Casimir inequalities for the spin-1 Heisenberg bond-alternating diamond chain

Each cell n ∈ ℤ has spins aₙ, bₙ and cₙ of length 1 (ħ = 1), and

H = Σₙ [2 (aₙ·bₙ + aₙ·cₙ) + bₙ·aₙ₊₁ + cₙ·aₙ₊₁ + 4 bₙ·cₙ].

Bound the ground-state energy per cell, e, in exact rationals by adding angular momenta.

Bounds and percentage ranges are rounded outwards (lower ends down, upper ends up). The gap and percentages come from the printed bounds.

Averaged over n, let x = ⟨aₙ·bₙ + aₙ·cₙ⟩/2, y = ⟨bₙ·aₙ₊₁ + cₙ·aₙ₊₁⟩/2 and z = ⟨bₙ·cₙ⟩, so that e = 4x + 2y + 4z. A block here is two groups of spins, with one coupling inside each and one between them. The pairs in a group of total length A add up to [A(A + 1) − Σs(s + 1)]/2, and groups of lengths A ≥ B have a scalar product in [−B(A + 1), AB]. A block's lowest level, averaged over its images under the lattice's symmetries, is a linear inequality on the means, and a linear program combines these.

Single bonds give x ≥ −2, y ≥ −2 and z ≥ −2, so e ≥ −8 − 4 − 8 = −20.

Blocks of three spins:
- (a₁ + b₁ + c₁)² ≥ 0 puts its three pairs' sum at or above (0 − 3×2)/2, so 2x + z ≥ −3 (the last optimum had −6).
- With b₁ + c₁ of length 0, 1 or 2, a₁·(b₁ + c₁) + 2 b₁·c₁ is at least 0 − 4 = −4, −2 − 2 = −4 or −3 + 2 = −1, so x + z ≥ −2 (was −4).
- (b₁ + c₁ + a₂)² ≥ 0 puts its three pairs' sum at or above (0 − 3×2)/2, so 2y + z ≥ −3 (was −6).
Then e = (2x + z) + 2(x + z) + (2y + z) ≥ −3 − 4 − 3 = −10. An optimal point is x = −1, y = −1, z = −1.

Blocks of four spins:
- With b₁ + c₁ of length 0, 1 or 2, (a₁ + a₂)·(b₁ + c₁) + 3 b₁·c₁ is at least 0 − 6 = −6, −3 − 3 = −6 or −6 + 3 = −3, so 2x + 2y + 3z ≥ −6 (was −7).
- With b₁ + c₁ of length 0, 1 or 2, 2 (a₁ + a₂)·(b₁ + c₁) + 3 b₁·c₁ is at least 0 − 6 = −6, −6 − 3 = −9 or −12 + 3 = −9, so 4x + 4y + 3z ≥ −9 (was −11).
Then e = (1/3)(2x + 2y + 3z) + (1/3)(4x + 4y + 3z) + 2(x + z) ≥ −2 − 3 − 4 = −9. An optimal point is x = −1, y = −1/2, z = −1. Such blocks of five or six gain nothing in x, y and z alone.

All two-group blocks of up to six among seven consecutive spins (ordered a₁, b₁, c₁, a₂, …), with 11 unknowns, stay at −9.

From above, take products of blocks in which two groups at full length are coupled to their least total spin. The projection theorem gives the moments, and a bond between blocks has their product. Periods of 1, 2 and 3 cells were searched.
- Single spins, repeated every cell: point a₁, c₁ up and b₁ down. Then x = (−1 + 1)/2 = 0, y = (1 − 1)/2 = 0 and z = −1, so e ≤ −4.
- Pairs, repeated every cell: couple b₁ with c₁ to a singlet, so that ⟨b₁·c₁⟩ = −2; point a₁ up. Then x = 0, y = 0 and z = −2, so e ≤ −8.
- Up to five spins: nothing lower was found.

Numerically, locally translation-invariant density matrices on 7 spins certify e ≥ −8.479 (0.9 s for the best cluster tried), and a matrix-product state of bond dimension 32 certifies e ≤ −8.371 (2 s). The gap between the rational bounds −9 and −8 is 1.00, about 12% of |e| ≈ 8.371. By the numerical bounds, the rational lower bound's own error is 52 to 63% of that gap.

The matrix-product state has x = −0.658, y = −0.370 and z = −1.250 (uncertified). Its excess over −9 is the sum of each inequality's slack times its multiplier:

inequality | slack | multiplier | product
2x + 2y + 3z ≥ −6 | 0.194 | 1/3 | 0.065
4x + 4y + 3z ≥ −9 | 1.138 | 1/3 | 0.379
x + z ≥ −2 | 0.092 | 2 | 0.184

These products, from the rounded means, add up to 0.628.

With coupling J on the z bonds, e = 4x + 2y + Jz. Other blocks then matter too:
- With b₁ + c₁ of length 0, 1 or 2, 2 a₁·(b₁ + c₁) + b₁·c₁ is at least 0 − 2 = −2, −4 − 1 = −5 or −6 + 1 = −5, so 4x + z ≥ −5.
- a₂·(b₁ + c₁ + b₂ + c₂) ≥ −1×(4 + 1), so x + y ≥ −5/2.
- a₂·(c₁ + b₂ + c₂) ≥ −1×(3 + 1), so 2x + y ≥ −4.
- With b₁ + c₁ of length 0, 1 or 2, a₂·(b₁ + c₁) + 2 b₁·c₁ is at least 0 − 4 = −4, −2 − 2 = −4 or −3 + 2 = −1, so y + z ≥ −2.

J | optimal x, y, z | e ≥
0 to 1/2 | −3/2, −1, 1 | −8 + J
1/2 to 2 | −4/3, −7/6, 1/3 | −23/3 + (1/3)J
2 to 5 | −1, −1/2, −1 | −5 − J
5 to 8 | 0, 0, −2 | −2J

The trial state that gave −8 now has energy −2J, so it is a ground state for 5 ≤ J ≤ 8.